Is there a bond in the 10lπ state of BH⁵⁺?

An electron in ℝ³ has H = −½Δ − 5/r_A − 1/r_B in atomic units, with A and B fixed R apart. In ξ = (r_A+r_B)/R and η = (r_B−r_A)/R, the level that becomes 10l in the united atom, 10lπ, has axial angular momentum m = 1, one node in ξ and 7 nodes in η. With its energy E(R), does W = E + 5/R have a well, or dip under its limit at infinite R?

Bounds are rounded outwards (lower ones down, upper ones up), with distances after "good to" rounded up. The percentage and the limit on t come from the printed numbers, and are rounded down.

The levels 3pπ, 4dπ, … differ only in η nodes and never cross. At large R the first 7 go to A's n = 3 to 9, so 10lπ ends at −1/8 on A, with n = 10 and parabolic numbers n₁ = 1, n₂ = 7. There W ≈ −1/8 + 4/R − 18/R² − 234/R³ (uncertified), which repels at long range through the charges 1 and 4 of the fragments.

With E = −2p²/R², 2r_Ar_B(H−E) is the sum of X = −∂(ξ²−1)∂ + 1/(ξ²−1) + p²(ξ²−1) − 6Rξ on ξ > 1 and Y = −∂(1−η²)∂ + 1/(1−η²) + p²(1−η²) − 4Rη on |η| < 1. X's second eigenvalue α and Y's eighth β grow with p and cancel at the level, so 10lπ lies above a trial energy exactly when α + β > 0 there. On Laguerre and Legendre series, X and Y are diagonal plus a sum of squares. Dropping the squares beyond a cut gives exact floors under α and β, and zeroing the coefficients beyond it gives ceilings. At R = 33, cuts at N Laguerre and L Legendre terms give:
N | L | W ≥ | W ≤ | above −1/8?
3 | 9 | −0.3355 | 0.0118 | undecided
3 | 11 | −0.2085 | −0.0129 | undecided
3 | 13 | −0.0910 | −0.0270 | yes
4 | 15 | −0.0566 | −0.0364 | yes
4 | 17 | −0.0420 | −0.0386 | yes
5 | 19 | −0.0394 | −0.0391 | yes

By the virial theorem the product RE falls as R grows, with slope −⟨−½Δ⟩. So a floor under E at R keeps W ≥ −1/8 inwards as far as (RE + 5)/(−1/8). From R = 150:
E(150) ≥ −0.133, so RW ≥ 150×(−0.133) + 5 = −14.95, good to 120.
E(120) ≥ −0.135, so RW ≥ 120×(−0.135) + 5 = −11.2, good to 90.
E(90) ≥ −0.139, so RW ≥ 90×(−0.139) + 5 = −7.51, good to 61.
E(61) ≥ −0.148, so RW ≥ 61×(−0.148) + 5 = −4.028, good to 33.
E(33) ≥ −0.191, so RW ≥ 33×(−0.191) + 5 = −1.303, good to 11.
E(11) ≥ −0.191, so RW ≥ 11×(−0.191) + 5 = 2.899, which isn't negative.
These 6 steps (60 ms) prove W ≥ −1/8 for all R ≤ 150. They exclude neither a well above −1/8 nor one beyond 150. The 4/R alone would allow steps of 4/(1/8) ≈ 32; the first is 30, and the shortest but the last 22.

At R = 33, E ≤ −0.19073 lies at least 0.0657 under −1/8, which is at least 43.3% of the repulsion 5/33. Multiplying both charges by t and dividing R by t multiplies E by t² and the repulsion by t³, so 10lπ would dip under its limit for t < 0.433.